Band minimum with Rashba spin–orbit coupling, in a rectangular lattice with plane group pm

A spin-½ particle in the infinite plane has H = p² + 0.5 p₁σy − 0.5 p₂σx + V, where p₁ and p₂ are the components of −i∇ along ∇x and across it (on the side of ∇y), and

V = 0.1 C₁ − 0.1 C₂ + 0.1 C₃
C₁ = cos y
C₂ = cos x cos y
C₃ = cos x sin y

The coordinates are the phases bᵢ·r of the cell's reciprocal basis, so ∇² = ∂x² + 0.5∂y², with energies in units of ħ²b₁²/2m. Reciprocal vectors G = (h, j) have integer entries, and |G|² = h² + 0.5j². Bound its least energy E₁ over all Bloch vectors.

Bounds are rounded outwards (lower ones down, upper ones up), and squared distances are rounded up. Percentages come from the printed numbers.

Term by term V ≥ −(0.1×1 + 0.1×1 + 0.1×1) = −0.3, and subdividing the cell proves V ≥ v = −0.224. First bound E₀, the least energy of p² + V, whose eigenfunction is positive and so fully symmetric.

function | t = p² | mean square
f₁ = 1 | 0 | 1
f₂ = cos y | 0.5 | 1/2
f₃ = cos x | 1 | 1/2
f₄ = cos x cos y | 1.5 | 1/4
f₅ = cos x sin y | 1.5 | 1/4
f₆ = cos 2y | 2 | 1/2
f₇ = cos x cos 2y | 3 | 1/4
f₈ = cos x sin 2y | 3 | 1/4

C₁f₁ = f₂
C₂f₁ = f₄
C₃f₁ = f₅
Vf₁ = 0.1 f₂ − 0.1 f₄ + 0.1 f₅
C₁f₂ = (1/2) f₁ + (1/2) f₆
C₂f₂ = (1/2) f₃ + (1/2) f₇
C₃f₂ = (1/2) f₈
Vf₂ = 0.05 f₁ − 0.05 f₃ + 0.05 f₆ − 0.05 f₇ + 0.05 f₈

Orthogonal to f₁ and f₂, p² + V ≥ t + v ≥ 0.5 − 0.224 = 0.276. So E = −0.014 is a lower bound if the Schur complement of p² + V − E on f₁ and f₂ is nonnegative. Each other function lowers that by at most the product of its couplings over t + v − E, which leaves [[a, b], [b, c]], with
a = 0.014 − 0.005/1.29 ≥ 0.0101
c = 0.257 − 0.00125/0.79 − 0.00125/1.79 − 0.00125/2.79 ≥ 0.2542
b = 0.05
As a > 0 and ac ≥ b², E₀ ≥ −0.014. From above, f₁ + u f₂ has energy (0.1 u + 0.25 u²)/(1 + 0.5 u²), and u = −0.2 gives E₀ ≤ −0.009. More functions give −0.01320 ≤ E₀ ≤ −0.01319.

Without V the least energy is min [p² − 0.5 |p|] = −0.0625, so E₁ ≥ −0.2865. Multiplying the minimizing spinor plane wave by that eigenfunction gives E₁ ≤ E₀ − 0.0625 ≤ −0.0756. Completing squares, H = (p₁ + 0.25σy)² + (p₂ − 0.25σx)² − 0.125 + V. A gauge field, even a matrix one, can't bring the kinetic energy below that of the spinor's modulus, so this diamagnetic inequality gives E₁ ≥ E₀ − 0.125 ≥ −0.1382. Or give a share s of p² to the spin terms and the rest to V, and add the two parts' least energies. These rows include the best of s = 0.1, 0.2, …, 0.9:

s | spin part ≥ | lattice part ≥ | E₁ ≥
0.5 | −0.1250 | −0.0257 | −0.1507
0.7 | −0.0893 | −0.0404 | −0.1297
0.9 | −0.0695 | −0.0887 | −0.1582

V's symmetries, with the spin turned to match, and time reversal leave 1/4 of the zone, a quadrilateral with corners Γ = (0, 0), Y = (0, 1/2), X = (1/2, 0) and S = (1/2, 1/2). Keep 86 spinor waves, and use H ≥ p² − 0.5 |p| − 0.224 on the rest, with |p| ≥ |G| − max |k|, in a Schur complement at energy 0.4, to get a lower matrix. Cut the domain into cells, and let μ be the lower matrix's least eigenvalue at k, which is at most the lowest band there. For any point c, μ − |k − c|² is concave in k, so its least value at the corners bounds the whole cell. With rounded entries, eight triangles give E₁ ≥ −0.0910:

corners | μ there | c | squared distance to c | least difference
Γ, (0, 1/4), (1/4, 1/4) | −0.0224, −0.0713, −0.0787 | (0.14, 0.25) | 0.0509, 0.0196, 0.0121 | −0.0909
Γ, X, (1/4, 1/4) | −0.0224, −0.0176, −0.0787 | (0.25, 0.11) | 0.0686, 0.0686, 0.0098 | −0.0910
(0, 1/4), Y, (1/8, 3/8) | −0.0713, −0.0664, −0.0795 | (0.07, 0.36) | 0.0110, 0.0147, 0.0032 | −0.0827
(0, 1/4), (1/8, 3/8), (1/4, 1/4) | −0.0713, −0.0795, −0.0787 | (0.14, 0.25) | 0.0196, 0.0081, 0.0121 | −0.0909
(1/8, 3/8), Y, (1/4, 1/2) | −0.0795, −0.0664, −0.0684 | (0.13, 0.47) | 0.0046, 0.0174, 0.0149 | −0.0841
(1/4, 1/4), (1/8, 3/8), (1/4, 1/2) | −0.0787, −0.0795, −0.0684 | (0.19, 0.33) | 0.0068, 0.0053, 0.0181 | −0.0865
(1/4, 1/4), (1/4, 1/2), S | −0.0787, −0.0684, 0.0189 | (0.25, 0.33) | 0.0032, 0.0145, 0.0770 | −0.0829
(1/4, 1/4), X, S | −0.0787, −0.0176, 0.0189 | (0.29, 0.21) | 0.0024, 0.0662, 0.0862 | −0.0838

Ritz's value at about (0.195, 0.242), found by the bisection below, gives E₁ ≤ −0.081021. The slack is the distance to the best upper bound, as a share of E₀ − E₁ ≈ 0.0678. Now bisect the worst cell repeatedly, each half keeping its parent's bound if that is better. Here the corner values and distances aren't rounded.

method | E₁ ≥ | slack | time
diamagnetic | −0.1382 | 84% | –
sharing, s = 0.7 | −0.1297 | 72% | –
two triangles | −0.1067 | 38% | 10 ms
eight triangles | −0.0908 | 14% | 58 ms
30 triangles | −0.0823 | 1.9% | 0.2 s
120 triangles | −0.081029 | 0.012% | 1.2 s

So −0.081029 ≤ E₁ ≤ −0.081021. At Γ the band is at least −0.0224, so the minimum isn't there. The spin terms gain between 1.08 and 1.09 times what they do without V. At other couplings:

spin–orbit terms times | E₀ − E₁ | without V | a near-best k
0.5 | [0.0168, 0.0169] | 0.0156 | (0.12, 6×10⁻⁵)
1 | [0.0678, 0.0679] | 0.0625 | (0.20, 0.24)
1.5 | [0.1637, 0.1638] | 0.1406 | (0.25, 0.50)